⁴⁷Ti in the s1/2–d3/2–f7/2 shell model with a surface delta force

⁴⁷Ti is modelled as eight protons and eleven neutrons outside an inert ²⁸Si core, in the finite basis of the orbits 1s1/2, 0d3/2 and 0f7/2 at ε = 0, 1.3 and 3.6 MeV. They interact only through the surface delta force −4πA δ(Ω₁₂), with all radial integrals set to 1 and A = 0.6 MeV for pairs of isospin 0 and 0.5 MeV for isospin 1. Bound the ground-state energy E, the lowest of 91,894 levels.

Bounds are rounded outwards (lower ones down, upper ones up). Gaps come from the printed numbers, and each set of other percentages is rounded to sum to 100%, counting any unlisted rest.

Some diagonal elements of the interaction V, in MeV:
d3/2–d3/2, J = 0…3: −1.00, −0.72, −0.20, −0.72
d3/2–f7/2, J = 2…5: −2.06, −0.69, −0.46, −0.87 (T = 0) and 0, −0.19, 0, −0.61 (T = 1)
f7/2–f7/2, J = 0…7: −2.00, −1.26, −0.48, −0.59, −0.23, −0.56, −0.12, −0.98
Between J = 0 pairs in s1/2, d3/2, f7/2, V ≈ [−0.50, −0.71, −1.00; −0.71, −1.00, −1.41; −1.00, −1.41, −2.00].

Average over all determinants of protons (s1/2)² (d3/2)⁴ (f7/2)², neutrons (s1/2)² (d3/2)⁴ (f7/2)⁵. Pair counts times means of the unrounded V, isospin 0 then 1, are 3·(−0.600) + 3·(−0.500) for s1/2–s1/2, 8·(−0.900) + 24·(−0.250) for s1/2–d3/2, 7·(−0.900) + 21·(−0.250) for s1/2–f7/2, 10·(−0.720) + 18·(−0.333) for d3/2–d3/2, 14·(−0.900) + 42·(−0.250) for d3/2–f7/2 and 5.625·(−0.800) + 15.375·(−0.286) for f7/2–f7/2. With Σε = 35.6, this centroid gives E ≤ −37.64.

H is the sum over 171 pairs of V + (ε₁ + ε₂)/18, whose lowest eigenvalues, with their (J, T), are at least −3.238 (0⁺, 1), −2.507 (1⁺, 0), −1.785 (2⁻, 0) and −1.382 (4⁻, 0). So E ≥ 171·(−3.238) ≥ −553.70. By Sasaki's bound one pair state holds at most (19 − 1)/2 = 9 pairs, so filling the multiplets gives E ≥ 27·(−3.238) + 27·(−2.507) + 45·(−1.785) + 72·(−1.382) ≥ −334.95.

Minimizing ⟨H⟩ over two-body density matrices that obey necessary conditions gives a lower bound. Coupled to good angular momentum, the matrix has 47 entries, with ⟨T²⟩ ≥ 15/4. D, Q and G require ⟨O†O⟩ ≥ 0 for O = aa, a†a† and a†a, and T1 and T2 require ⟨O†O + OO†⟩ ≥ 0 for a†a†a† and a†a†a, in blocks labelled by the rank, parity and isospin of O. Where a row's optimum clearly violates a block not yet imposed, one is named. The last row gives up isospin averaging, to fix exactly Z = 8 valence protons.
conditions | blocks, largest size | E ≥ | gap | violated eigenvalue | time
D | 18, 4 | −553.59 | 8796% | G(1⁺, 0): −13 | 30 ms
DQ | 36, 4 | −138.82 | 1644% | G(1⁺, 0): −2.6 | 40 ms
DG | 42, 5 | −53.67 | 176% | Q(3⁻, 0): −0.37 | 60 ms
DQG | 60, 5 | −50.00 | 113% | T2(3/2⁻, 1/2): −0.19 | 80 ms
+T1 | 93, 13 | −49.99 | 113% | T2(3/2⁻, 1/2): −0.15 | 0.2 s
+T2 | 132, 38 | −46.23 | 48% | – | 0.5 s
+sharp Z | 144, 76 | −45.34 | 33% | – | 5 s
From above, Hartree–Fock (0.3 s) gives −39.57 and diagonalization in the better parity sector (45,931 states, 11 s) gives −43.44. So −45.34 ≤ E ≤ −43.44 MeV, with the lower bound from the +sharp Z row, whose own certificate isn't printed. Gaps to that upper bound are shares of 5.80 MeV, the trial state's gain below the centroid.

In the trial state, the DQG certificate's squares make up its gap of 6.56 MeV (G 79%, Q 21%). Of its 24 G blocks, these matter most. Listed, from unrounded values, are the lowest eigenvalue at the DQ optimum, the MeV lost if the block is dropped, its squares' value in the trial state, and the main transitions in its leading square.
block | eigenvalue | loss | value | transitions
(1⁺, 0) | −2.60 | 5.4 | 0.44 | 58% f7/2→f7/2, 38% d3/2→d3/2
(3⁺, 0) | −2.60 | 4.7 | 0.45 | 100% f7/2→f7/2
(5⁺, 0) | −2.60 | 2.3 | 0.38 | 100% f7/2→f7/2
(1⁺, 1) | −0.62 | 2.1 | 1.31 | 41% f7/2→f7/2, 19% d3/2→d3/2, 19% d3/2→s1/2
(3⁻, 0) | −2.21 | 0.76 | 0.32 | 40% f7/2→s1/2, 29% f7/2→d3/2, 18% s1/2→f7/2
(2⁻, 1) | −0.52 | 0.63 | 1.05 | 78% f7/2→d3/2, 22% d3/2→f7/2
(2⁻, 0) | −2.21 | 0.57 | 0.18 | 77% f7/2→d3/2, 23% d3/2→f7/2
(4⁻, 1) | −0.52 | 0.16 | 0.85 | 70% f7/2→s1/2, 13% f7/2→d3/2, 12% s1/2→f7/2

The orbits' occupations (uncertified), and the number of pairs in the fullest J = 0 isotriplet, with I the total spin:
optimum | s1/2 | d3/2 | f7/2 | pairs | ⟨I²⟩
DQ | 3.09 | 5.86 | 10.05 | 37.01 | −716.5
DQG | 3.42 | 6.39 | 9.19 | 4.03 | 0.4
+T1 | 3.39 | 6.33 | 9.28 | 4.02 | 0.6
+T2 | 3.71 | 7.00 | 8.29 | 3.70 | 3.5
Hartree–Fock | 4.00 | 8.00 | 7.00 | 3.00 | 21.7
diagonalization | 3.80 | 7.28 | 7.92 | 3.49 | 15.8

With ⟨H⟩ ≤ −43.44 added, the last rung proves that the lowest state has, on average, 2.76 to 4.00 nucleons in s1/2, 5.43 to 7.98 in d3/2 and 7.07 to 9.97 in f7/2.